Euler–Rayleigh sums for a confined well in two dimensions

A particle in two dimensions is kept in r < 1, with ∂ψ/∂n = −2ψ at r = 1. It has H = p² − λv, with ħ = 1 and v = r(1 − r). Enclose the coupling λ₁ above which it has a negative level with angular momentum ℓ = 1. Also bound the next such coupling λ₂ with the same symmetry.

Bounds are rounded outwards (lower ones down, upper ones up). Gaps and percentages come from the rounded numbers as printed.

Writing ψ = re^(iθ)f(r) makes f a radial function in 4 dimensions, with ∇²f = f″ + 3f′/r and weight r³. The wall sets f′(1) = −3f(1). The regular solution of −∇²f = λvf is Σ(−λ)ᵏfₖ, with f₀ = 1, and each rⁿ in vfₖ puts rⁿ⁺²/((n + 2)(n + 4)) into fₖ₊₁. With cₖ = fₖ(1) + fₖ′(1)/3, Σ(−λ)ᵏcₖ is entire of order ½ and equals Π(1 − λ/λⱼ). Newton's identities give sₖ = Σλⱼ⁻ᵏ, and sₖ^(−1/k) < λ₁ < sₖ₋₁/sₖ.

Order 1:
  f₁ = r³/15 − r⁴/24
  c₁ = 2/15 − 7/72 = 13/360
  s₁ = c₁ = 13/360
so λ₁ ≥ 27.6.

Order 2:
  f₂ = r⁶/720 − 13r⁷/7560 + r⁸/1920
  c₂ = 1/240 − 13/2268 + 11/5760 = 25/72576
  s₂ = c₁s₁ − 2c₂ = 169/129600 − 25/36288 = 31/50400
so λ₁ ≥ 40.3 and λ₁ ≤ 58.8.

Order 3:
  f₃ = r⁹/71280 − 47r¹⁰/1814400 + 271r¹¹/17297280 − r¹²/322560
  c₃ = 1/17820 − 611/5443200 + 271/3706560 − 1/64512 = 9211/6227020800
  s₃ = c₁s₂ − c₂s₁ + 3c₃ = 403/18144000 − 65/5225472 + 9211/2075673600 = 41477/2918916000
so λ₁ ≥ 41.28 and λ₁ ≤ 43.29.

So 41.28 ≤ λ₁ ≤ 43.29, a gap of 4.9% of λ₁ itself. Numerically (uncertified) λ₁ ≈ 41.423. On the same scale the lower bounds 27.60, 40.30 and 41.28 miss it by 33%, 2.7% and 0.35%, and the upper bounds 58.80 and 43.29 by 42% and 4.5%.

Removing the first term from s₂, which works best, gives λ₂ ≥ (31/50400 − 1/43.29²)^(−1/2) ≥ 110.7, against about 197.6 (uncertified).